A lower bound from overlapping impurity models for the anion of cytosine in the Hubbard model

The neutral parent is C₄H₅N₃O, with the SMILES NC1=NC(=O)NC=C1. Its eight heavy atoms, numbered in that order, have one π orbital each, and the eight bonds are 1–2–3–4–5, 6–7–8, 2–8 and 4–6. The Hamiltonian is H = −t Σ hᵢⱼ + Σ εᵢnᵢ + U Σ nᵢ↑nᵢ↓, where hᵢⱼ = Σσ (c†ᵢσ cⱼσ + h.c.) hops along a bond. Here t = 1 and U = 2, so energies are in units of t. The site energy εᵢ is −2.5 on nitrogens 1 and 6, −0.5 on nitrogen 3, −1 on oxygen 5, and 0 elsewhere.

We bound E₀, the lowest energy of this finite lattice model with 11 π electrons, by writing H as small impurity models plus free electrons.

Bounds are rounded outwards (lower ones down, upper ones up). Gaps and their percentages come from the printed numbers.

The Hückel levels are −3.285, −2.934, −1.733, −1.320, −0.787, 0.622, 1.092 and 1.845, so 11 free electrons leave an open shell, with one in the orbital at 0.622. The best determinant found gives −11.569 and a Lanczos vector of spin 1/2 over 1568 determinants gives E₀ ≤ −11.829. The difference, 0.260, serves as the correlation energy.

Let P be the spin-summed density matrix of free electrons at a temperature τ, with the two-electron atoms 1 and 6 raised by U/2. For τ = 0.3, the best of seven tried for single atoms, the chemical potential is 0.59 and the occupations, each rounded from its full value, are over 1.99 (×3), 1.99, 1.98, 0.71, 0.29 and 0.02. In P, atom i is tied to just one other orbital, its bath fᵢ ∝ Σ Pᵢⱼcⱼ over j ≠ i. Since 2n↑n↓ = (n − 1)² + (n − 1), we take from H, for each atom, the two-orbital piece (nᵢ − 1)² − vΣσ(c†ᵢσfᵢσ + h.c.) + a(nᵢ − 1) + b(Σσ f†ᵢσfᵢσ − 1), with fᵢ normalized. What remains has no interaction, and the lowest energies of all the parts add up to a lower bound, although the fᵢ overlap. A piece's lowest energy is taken over all electron numbers. Below, fᵢ is row i of 100P, rounded and without its smallest entries; v, a and b are tuned; and the slack is the piece's mean in the trial state less its bound.

atom | fᵢ ∝ | v | a | b | energy ≥ | slack
1 | 36c₂ − 17c₈ − 16c₃ + 6c₆ − 4c₇ − 3c₄ + 3c₅ | 0.15 | −1.62 | −0.03 | −0.6597 | 0.005
2 | 57c₈ + 49c₃ + 36c₁ − 7c₆ − 5c₅ − 5c₇ − 3c₄ | 0.5 | −0.59 | −0.38 | −0.6256 | 0.093
3 | 55c₄ + 49c₂ − 21c₅ − 16c₁ − 11c₇ − 10c₆ − 8c₈ | 0.43 | −1.03 | −0.27 | −0.5981 | 0.040
4 | 55c₃ + 49c₅ + 41c₆ − 14c₈ − 8c₇ − 3c₁ − 3c₂ | 0.69 | −0.48 | −0.65 | −0.9727 | 0.044
5 | 49c₄ − 21c₃ − 17c₆ + 10c₈ − 5c₂ + 3c₁ | 0.35 | −1.44 | −0.17 | −0.6803 | 0.011
6 | 41c₄ + 37c₇ − 17c₅ − 14c₈ − 10c₃ − 7c₂ + 6c₁ | 0.31 | −1.79 | −0.1 | −0.9135 | 0.012
7 | 64c₈ + 37c₆ − 11c₃ − 8c₄ − 5c₂ − 4c₁ | 0.5 | −0.72 | −0.37 | −0.6414 | 0.080
8 | 64c₇ + 57c₂ − 17c₁ − 14c₄ − 14c₆ + 10c₅ − 8c₃ | 0.53 | −0.51 | −0.14 | −0.6958 | 0.047

The 8 pieces add up to at least −5.7871. H's one-body matrix less theirs has eigenvalues e = −1.155, −0.888, 0.322, 0.565, 1.043, 1.048, 1.050 and 1.804, and the remainder is Σ e(n − 1) over those orbitals, plus Σεᵢ + (U/2)(11 − 8) = −3.5. With 11 electrons Σ e(n − 1) is at least −2.968, so E₀ ≥ −3.5 − 2.968 − 5.7871 = −12.2551. The 8 pieces' slacks add up to 0.332, which is 78% of the 0.4261 between this and the upper bound.

With P unrounded, τ sets how far the baths reach. A piece can also be a bond with its baths (orthogonalized to it and each other), any one-body terms and tuned shares of U. Each bound is found and verified in about 0.2 s for atoms and 1.3 s for bonds, and gaps are shares of the correlation energy.

τ | neighbours' share of Σ Pᵢⱼ², i ≠ j | E₀ ≥ from 8 atoms | gap | E₀ ≥ from 8 bonds | gap
0.1 | 88% | −12.380 | 212% | −12.003 | 67%
0.2 | 89% | −12.280 | 173% | −11.974 | 56%
0.3 | 89% | −12.243 | 159% | −11.963 | 52%
0.5 | 92% | −12.244 | 160% | −11.966 | 53%
0.7 | 95% | −12.274 | 171% | −11.973 | 55%
1 | 97% | −12.314 | 187% | −11.984 | 60%
2 | 99% | −12.347 | 199% | −12.012 | 70%

At τ = 0.3, the 10 connected triples with their baths (up to six orbitals, 56 s) give E₀ ≥ −11.869, a gap of 15%. Without baths, the bounds and gaps are −13.439 (619%) for atoms, −12.776 (364%) for bonds, −12.268 (169%) for triples and −12.065 (91%) for connected sets of four. At best, −11.869 ≤ E₀ ≤ −11.829.